A spin-4 Bose gas with collision energies 2, 0, 1, 6, 3: bounds for all particle numbers

N bosons of spin f = 4 share one spatial mode, so each has 9 states. With n_F the number of pairs of total spin F = 0, 2, 4, 6, 8,
H = 2 n₀ + n₄ + 6 n₆ + 3 n₈.
Bound the ground-state energy E_N for every N, and the energy per pair e = lim 2E_N/N².

After allowing for any numerical error, bounds are rounded outwards (lower ones down, upper ones up), and the certificate's constant and x_F terms down. Gaps and percentages come from the printed numbers, and pair fractions are rounded to sum to 1.

The energy per pair is linear in the fractions x_F of pairs with each F, and any condensate bounds it from above. In one Zeeman state the x_F are squared Clebsch–Gordan coefficients, and the energies are about 3 for |4⟩, 4.4 for |3⟩, 3.134 for |2⟩, 2.627 for |1⟩ and 2.738 for |0⟩. The lowest has x = (0, 50/231, 180/1001, 7/33, 56/143). Among all superpositions of two Zeeman states, the following have the two lowest interior minima. The state √p |4⟩ + √(1 − p) |−4⟩ has 3 p² + 3 (1 − p)² + (9494/6435) p(1 − p), which is 12026/6435 ≤ 1.869 at p = 1/2. The state √p |2⟩ + √(1 − p) |0⟩ has at most (2241/715) p² + 2.7384 (1 − p)² + (3182/1001) p(1 − p), which is at most 2.249 at p = 0.427. A search over all 9 amplitudes finds nothing below the best of these, so e ≤ 1.869, with x ≈ (0.111, 0.283, 0.098, 0.008, 0.500).

For k = 1, …, 8, the rank-k multipole's square, N + 2 Σ R_k(F) n_F with the 6j symbol R_k(F) = 9{4 4 F; 4 4 k}, isn't negative. So G_k = Σ R_k(F) x_F ≥ −1/(N − 1), which tends to 0. Minimizing over the x_F under such conditions bounds e from below. Start from e ≥ 0 at x₂ = 1, and each time impose the violated one that gains most. Bounds come from the unrounded minima.
1. G₁ = (−20 x₀ − 17 x₂ − 10 x₄ + x₆ + 16 x₈)/20 is −0.85 there. Imposing G₁ ≥ 0 gives e ≥ 1.545, at x₂ = 16/33 and x₈ = 17/33. In its place, G₆ (which was −0.51) would give 0.587, G₃ (which was −0.22) would give 0.313 and G₄ (which was −0.15) would give 0.259.
2. G₆ = (2860 x₀ − 1469 x₂ + 1030 x₄ + 601 x₆ + 16 x₈)/2860 is −16/65 there. Imposing G₆ ≥ 0 gives e ≥ 1.662, at x₂ ≈ 0.231, x₄ ≈ 0.322 and x₈ ≈ 0.447. In its place, G₄ (which was −0.022) would give 1.588.
3. G₄ = (2002 x₀ − 299 x₂ − 467 x₄ + 721 x₆ + 196 x₈)/2002 is −0.066 there. Imposing G₄ ≥ 0 gives e ≥ 1.732, at x₀ ≈ 0.045, x₂ ≈ 0.255, x₄ ≈ 0.229 and x₈ ≈ 0.471.
All 8 now hold. As Σ x_F = 1,
2 x₀ + x₄ + 6 x₆ + 3 x₈ ≥ 1.732 + 1.451 G₁ + 0.6645 G₆ + 1.054 G₄ + 3.6762 x₆,
so for every N, 1.732 N(N − 1) − 3.1695 N ≤ 2E_N ≤ (12026/6435) N(N − 1). This certificate is rounded.

Unrounded, the best condensate has G₁ = 0, G₂ ≈ 0.51, G₃ = 0, G₄ ≈ 0.098, G₅ = 0, G₆ ≈ 0.0056, G₇ = 0, G₈ ≈ 0.26. With its energy rounded up to 1.869, the excess of 0.137 over 1.732 comes from the certificate's terms (multiplier times value in the unrounded state), led by 1.054·0.0979 for G₄ (75%), 3.6762·0.00808 for x₆ (22%) and 0.6645·0.00559 for G₆ (3%).

Any q of the bosons have at least the q-particle ground energy, so that energy per pair also bounds e. It can be taken for the plain H, or after subtracting the best multiples of the G_k.
q | levels | e ≥, plain | e ≥, with G_k | gap | time
2 | 5 | 0.000 | 1.732 | 11% | 1 ms
3 | 13 | 0.999 | 1.733 | 11% | 0.1 s
4 | 33 | 1.309 | 1.776 | 7.5% | 0.2 s
6 | 151 | 1.576 | 1.815 | 4.3% | 0.6 s
8 | 526 | 1.667 | 1.836 | 2.7% | 1 s
Gaps are shares of 28/9 − 1.869, the gain over the mean pair energy. So 1.836 ≤ e ≤ 1.869, with the lower bound from the row q = 8, whose own certificate isn't printed. With the energy capped at that upper bound, the linear program proves that the optimal condensate has 0.032 ≤ x₀ and a spin per boson, √(20 G₁), of at most 1.38.

At finite N, the bounds on E_N are:
N | ≥ (same certificate) | ≥ (linear program at this N) | ≤ (diagonalization) | ≤ (condensate)
6 | 16.4 | 18.5 | 23.7 | 28.1
8 | 35.8 | 37.9 | 46.7 | 52.4
9 | 48.0 | 50.2 | 61.6 | 67.3
12 | 95.2 | 96.8 | 114.7 | 123.4
16 | 182.4 | 182.5 | 212.5 | 224.3